Temple's bound by hand for the lowest S level of charges −2, −1, +7 with masses 3, 1, ∞

Particles 1, 2 and 3 have charges −2, −1, +7 and masses 3, 1, ∞, and move in continuous space. With ħ = 1,
H = p₁²/6 + p₂²/2 − 14/r₁ − 7/r₂ + 2/r₁₂,
where r₁ and r₂ are measured from particle 3.
The S sector has L = 0 and even parity. Its continuum starts at E∞ = −294, the 1s energy of the pair (1, 3). Enclose its lowest level E₁ with a single exponential, relative to the binding energy B = E∞ − E₁.

Bounds are rounded outwards (lower ones down, upper ones up). Gaps and the final percentages come from the printed numbers.

The next level. Removing the positive term 2/r₁₂ lowers the first levels to −318.5 (1s1s), −300.125 (1s2s) and −296.722… (1s3s). On 1s1s and 1s2s, r₁₂ has the matrix D ≈ [0.21814, −0.079024; −0.079024, 0.85812], and by Cauchy–Schwarz 1/r₁₂ is at least the operator that is D⁻¹ on them and 0 elsewhere (Bazley's projection). Adding 2D⁻¹ to their energies gives [−309.015, 0.873; 0.873, −297.714], with eigenvalues −309.082 and −297.647. 1s3s and the higher states stay put, so, rounding down, E₂ ≥ −297.65. With no level in between, (H − E₁)(H + 297.65) ≥ 0, which is Temple's E₁ ≥ ⟨H⟩ − σ²/(−297.65 − ⟨H⟩) for a state with ⟨H⟩ < −297.65 and variance σ².

An uncorrelated function. Take φ = exp(−42r₁ − 5r₂), with θᵢ the angle at particle i:
Hφ/φ = −306.5 − 2/r₂ + 2/r₁₂.
Here ⟨1/r₂⟩ = 5 and ⟨1/r₁₂⟩ ≈ 4.893, so ⟨H⟩ ≈ −306.500 − 10.000 + 9.786 = −306.714, which rounds up to −306.71. Also ⟨1/r₁₂²⟩ ≈ 45.88, ⟨1/r₂²⟩ = 50 and ⟨1/(r₂r₁₂)⟩ = 93450/2209. The covariances of 1/r₂ and 1/r₁₂ are
[25.00, 17.84; 17.84, 21.94].
Weighted by the coefficients in Hφ/φ, the diagonal gives 100.00 + 87.76 and the cross terms −142.72, so σ² ≈ 45.04. Subtracting 45.04/9.06 gives −311.69 ≤ E₁ ≤ −306.71.

A correlated function. Take φ = exp(−42r₁ − 6r₂ + 0.45r₁₂):
Hφ/φ = −312.135 − 1/r₂ + 1.4/r₁₂ + 6.3 cos θ₁ + 2.7 cos θ₂.
Here ⟨1/r₂⟩ ≈ 5.5616, ⟨1/r₁₂⟩ ≈ 5.3959, ⟨cos θ₁⟩ ≈ 0.13919 and ⟨cos θ₂⟩ ≈ 0.97432, so ⟨H⟩ ≈ −312.1350 − 5.5616 + 7.5543 + 0.8769 + 2.6307 = −306.6347, which rounds up to −306.634. The covariances of 1/r₂, 1/r₁₂, cos θ₁ and cos θ₂ are
[31.178, 21.214, 0.50510, −0.27455; 21.214, 26.180, −0.034955, −0.24468; 0.50510, −0.034955, 0.32832, −0.0058258; −0.27455, −0.24468, −0.0058258, 0.0077796].
Weighted by the coefficients in Hφ/φ, the diagonal gives 31.18 + 51.31 + 13.03 + 0.06 and the cross terms −66.95, so σ² ≈ 28.63. Subtracting 28.63/8.984 gives −309.83 ≤ E₁ ≤ −306.634.

For scale, a separate calculation with 111 Hylleraas terms gives −306.74993 ≤ E₁ ≤ −306.74897, whose upper end gives B ≈ 12.7. These are several choices of exp(−αr₁ − βr₂ + γr₁₂), some tuned on a coarse grid:
choice | α, β, γ | E₁ ≤ | σ² | E₁ ≥ | gap/B
hydrogenic | 42, 7, 0 | −305.03 | 159.9 | −326.7 | 1.7
tuned for ⟨H⟩ at γ = 0 | 42, 5, 0 | −306.71 | 45.04 | −311.69 | 0.39
tuned for Temple at γ = 0 | 42, 5, 0 | −306.71 | 45.04 | −311.69 | 0.39
tuned for ⟨H⟩ | 42, 5, 0 | −306.71 | 45.04 | −311.69 | 0.39
tuned for Temple | 42, 6, 0.45 | −306.634 | 28.63 | −309.83 | 0.25
exact cusps | 42, 7, 1.5 | −306.35 | 142 | −322.7 | 1.3

One more term, ψ = (1 + t f) exp(−42r₁ − 6r₂ + 0.45r₁₂), with t chosen for the lower bound:
f | t | E₁ ≤ | σ² | E₁ ≥ | gap/B
r₁₂² | −0.32 | −306.54 | 25.7 | −309.44 | 0.23
r₁r₂ cos θ₃ | 0.99 | −306.64 | 22.0 | −309.09 | 0.19
r₂² | 2.3 | −306.468 | 24.2 | −309.22 | 0.22
The table leaves out f = r₁₂, (r₁ − r₂)², r₁r₂, r₁, r₂ and (r₁₂ − r₂), each of which removes under 3% of the lower bound's error. For f = r₁r₂ cos θ₃, in Lehmann's form, E₁ ≥ −297.65 + ‖(H + 297.65)ψ‖²/⟨ψ|H + 297.65|ψ⟩ ≈ −297.65 − (109.36 − 12.966t + 6.5284t²)/(8.9848 + 0.028838t − 0.016513t²), which at t = 0.99 is at least −309.09.

Measured from −306.74897, that function's upper bound is 0.86% of B higher and its lower bound 18% lower, against 93% without repulsion. Bazley's small matrix itself gives E₁ ≥ −309.09, which is 18% lower.